Saturation field of competing exchange on a modulated triangular lattice, J = (−1, 0.4, 0.4, 0.5)

Spins 1/2 sit on an infinite triangular lattice with a periodic pattern of couplings. Its 2D cell has four sites (A1 to A4), and A3(1,1) is A3 shifted by (1,1) cells. Each cell's twelve bonds form four symmetry classes:
class 1, J₁ = −1: A1–A4, A2–A3(1,1) (making dimers)
class 2, J₂ = 0.4: A1–A2, A1–A2(−1,0), A3–A4, A3–A4(−1,0) (making chains)
class 3, J₃ = 0.4: A1–A4(−1,0), A2–A3(0,1) (making dimers)
class 4, J₄ = 0.5: A1–A3, A1–A3(0,1), A2–A4, A2–A4(0,1) (making chains)
H = Σ J Sᵢ·Sⱼ − h Σ Sᶻᵢ counts each bond once, with ħ = 1. Bound h*, the least h at which the fully polarized state is a ground state.

Bounds are rounded outwards (lower ones down, upper ones up), and a tiny safety margin can shift even round values. Gaps come from the printed bounds.

Let p₁, p₂, p₃, p₄ average the singlet projector Π = 1/4 − S·S by class, and n average ν = 1/2 − Sᶻ. A cell's energy exceeds the polarized state's by 2p₁ − 1.6 p₂ − 0.8 p₃ − 2p₄ + 4hn. Since 0 ≤ Πᵢⱼ ≤ νᵢ + νⱼ, and the antiferromagnetic couplings sum to 2.2 at A1, h* ≤ 2.2.

Give a magnon, or one flipped spin, the amplitudes u = 1, −1, −1, 1 on A1, A2, A3, A4 in every cell. A bond's Π is then (Δu)²/2, and by class Σ(Δu)² is 0, 4 × 2² = 16, 0 and 4 × 2² = 16. So h* ≥ (0.4 × 16 + 0.5 × 16)/(2 × 4) = 9/5 = 1.8.

A search for compact bound states of two, three or four magnons found none that beats one magnon.

Spread the coefficients of 2p₁ − 1.6 p₂ − 0.8 p₃ − 2p₄ + 4hn over a cluster to make an operator W, perhaps with added terms whose weights cancel over equivalent places. If W ≥ 0, then summing its symmetry copies shows that no state lies below the polarized one, so h* ≤ h. Here is one of 12 clusters tried with tuned weights, the best trade-off of bound and simplicity in its size range:
I, a class-1 bond with four of its eight neighbours: A1, A4, A1(1,0), A4(−1,0), A2(−1,0), A3(1,0)
The table has the best h at which a search by Newton's method certified each, to 0.001, with the number of free weights in brackets.
cluster | sites | equal weights | tuned weights | added pair terms | added three-site terms | gap relative to 1.800 | seconds
I | 6 | 2.047 | 1.801 (2) | none free | none free | 0.056% | 0.7

At h = 1.81, number the sites of I from 1 to 6 and share out these weights evenly:
Π, class 1, total 2: 2 over 1–2
Π, class 2, total −1.6: −1.6 over 1–5, 2–6
Π, class 3, total −0.8: −0.8 over 1–4, 2–3
Π, class 4, total −2: −2 over 3–6, 4–5
ν, total 7.24: 1.6 over 1, 2; 2 over 3, 4; 3.64 over 5, 6
With 1 to 6 flipped spins, W's lowest levels are 0.0066, 0.041, 0.67, 1.3, 4.3, 7.2. Interval Cholesky factorization proves W ≥ 0.0065 outside the polarized state, where it vanishes, so h* ≤ 1.81. The table's 1.801 comes from a separate certificate at that h, with the weights tuned to seven decimals.

The best upper bound is the table's entry for I with tuned weights, whose certificate isn't printed. So 1.800 ≤ h* ≤ 1.801. The two sides are only 0.001 apart.